Ising chain, with J₁, J₃, J₄, K and h

An infinite chain has spins σ = ±1. The energy is the sum over i of w = J₁σᵢ₋₁σᵢ + J₃σᵢ₋₃σᵢ + J₄σᵢ₋₄σᵢ + Kσᵢ₋₂σᵢ₋₁σᵢ − hσᵢ. Bound the least energy per site, E₀, over all sequences, for (J₁, J₃, J₄, K, h) = (3, 5, 4, 2, 14) and (6, 1, 3, −2, 2).

A sequence is a walk v → v′ on 16 states, the last four symbols, and w(x) is the cost of appending x. For any function u, u(v′) − u(v) telescopes, so E₀ ≥ min [w + u(v′) − u(v)] over all steps. Any cycle's mean cost is an upper bound, and the best u reaches the minimum mean cycle.

For (3, 5, 4, 2, 14), no step is cheaper than appending + to −−+−, so E₀ ≥ −3 − 5 − 4 − 2 − 14 = −28.

v | w(+) | w(−)
++++ | 0 | 0
+++− | −10 | 10
++−+ | −4 | 4
++−− | −6 | 6
+−++ | −10 | 10
+−+− | −20 | 20
+−−+ | −14 | 14
+−−− | −16 | 16
−+++ | −8 | 8
−++− | −18 | 18
−+−+ | −12 | 12
−+−− | −14 | 14
−−++ | −18 | 18
−−+− | −28 | 28
−−−+ | −22 | 22
−−−− | −24 | 24

Write the state as abde. A linear program finds the best polynomial u of each degree.
Karp's algorithm finds the cycle (++++−+−), which gives E₀ ≤ −8. Gaps are relative to the full range of the energy per site, from the minimum to the maximum mean cycle, 32.
Degree 1, 4 coefficients: u = 2a + 7b + 5d + 6e gives E₀ ≥ −12, a gap of 13%.
Degree 2, 10 coefficients: u = (16a + 30b + 23d + 37e − 10ab − 8ae − 10bd − 7be)/5 gives E₀ ≥ −44/5, a gap of 2.5%.
Degree 3, 14 coefficients: u = (8a + 11b + 13d + 19e − 4ab − 4ae − bd − be − 3de − 3bde)/2 gives E₀ ≥ −8. Then no excess Δ = w + u(v′) − u(v) + 8 is negative:

v | u | Δ(+) | Δ(−)
++++ | 35/2 | 8 | 0
+++− | 19/2 | 0 | 0
++−+ | 23/2 | 8 | 0
++−− | −17/2 | 12 | 8
+−++ | 31/2 | 0 | 4
+−+− | −1/2 | 0 | 12
+−−+ | 3/2 | 0 | 4
+−−− | −29/2 | 0 | 8
−+++ | 35/2 | 0 | 8
−++− | 3/2 | 0 | 16
−+−+ | 23/2 | 0 | 8
−+−− | −33/2 | 12 | 24
−−++ | 15/2 | 0 | 20
−−+− | −33/2 | 8 | 36
−−−+ | −13/2 | 0 | 20
−−−− | −61/2 | 8 | 32

Δ vanishes along +−+− → −+−+ → +−++ → −+++ → ++++ → +++− → ++−+ → +−+−, which repeats (++++−+−), so E₀ = (−J₁ − J₃ − J₄ − K − 3h)/7 = −8. No other cycle ties. A cheapest fault, …(++++−+−) ++−+− (++++−+−)…, pays 4 on +−++ → −++−. Now vary J₃ alone. As E₀ is concave, certificates at the crossings and limits (not shown) prove the whole table.

a ground state | E₀ | range
(++−) | J₃ − 9 | J₃ ≤ 1
(++−+−) | (J₃ − 41)/5 | 1 ≤ J₃ ≤ 8/3
(++++−+−) | (−51 − J₃)/7 | 8/3 ≤ J₃ ≤ 7
(++++−−−) | (−23 − 5J₃)/7 | 7 ≤ J₃ ≤ 31/3
(+++−−−) | (−1 − 3J₃)/3 | J₃ ≥ 31/3

For (6, 1, 3, −2, 2), no step is cheaper than appending + to −−−−, so E₀ ≥ −6 − 1 − 3 − 2 − 2 = −14.

v | w(+) | w(−)
++++ | 6 | −6
+++− | −2 | 2
++−+ | 10 | −10
++−− | −6 | 6
+−++ | 4 | −4
+−+− | −4 | 4
+−−+ | 8 | −8
+−−− | −8 | 8
−+++ | 0 | 0
−++− | −8 | 8
−+−+ | 4 | −4
−+−− | −12 | 12
−−++ | −2 | 2
−−+− | −10 | 10
−−−+ | 2 | −2
−−−− | −14 | 14

Karp's algorithm finds the cycle (+−+−−), which gives E₀ ≤ −6. Gaps are relative to the full range, 20.
Degree 1, 4 coefficients: u = 2e − 3a − 2b gives E₀ ≥ −10, a gap of 20%.
Degree 2, 10 coefficients: u = e − a − b − 2ab − 3bd − 5de gives E₀ ≥ −6. Then no excess Δ = w + u(v′) − u(v) + 6 is negative:

v | u | Δ(+) | Δ(−)
++++ | −11 | 12 | 8
+++− | −3 | 12 | 4
++−+ | 5 | 12 | 0
++−− | −7 | 12 | 12
+−++ | 1 | 4 | 4
+−+− | 9 | 4 | 0
+−−+ | 5 | 8 | 0
+−−− | −7 | 8 | 12
−+++ | −5 | 0 | 8
−++− | 3 | 0 | 4
−+−+ | 11 | 0 | 0
−+−− | −1 | 0 | 12
−−++ | −1 | 0 | 12
−−+− | 7 | 0 | 8
−−−+ | 3 | 4 | 8
−−−− | −9 | 4 | 20

Δ vanishes along −+−− → +−−+ → −−+− → −+−+ → +−+− → −+−−, which repeats (+−+−−), so E₀ = (J₃ + 3K + h − 3J₁ − 3J₄)/5 = −6. No other cycle ties. A cheapest fault, …(+−+−−) +−+−+−− (+−+−−)…, pays 4 on +−+− → −+−+. Now vary h ≥ 0 alone.

a ground state | E₀ | range
(+−+−−) | (h − 32)/5 | 0 ≤ h ≤ 9/2
(++−+−−+−) | −11/2 | 9/2 ≤ h ≤ 15/2
(++−+−) | (−20 − h)/5 | 15/2 ≤ h ≤ 25/2
(++++−+−) | (−8 − 3h)/7 | 25/2 ≤ h ≤ 16
(+) | 8 − h | h ≥ 16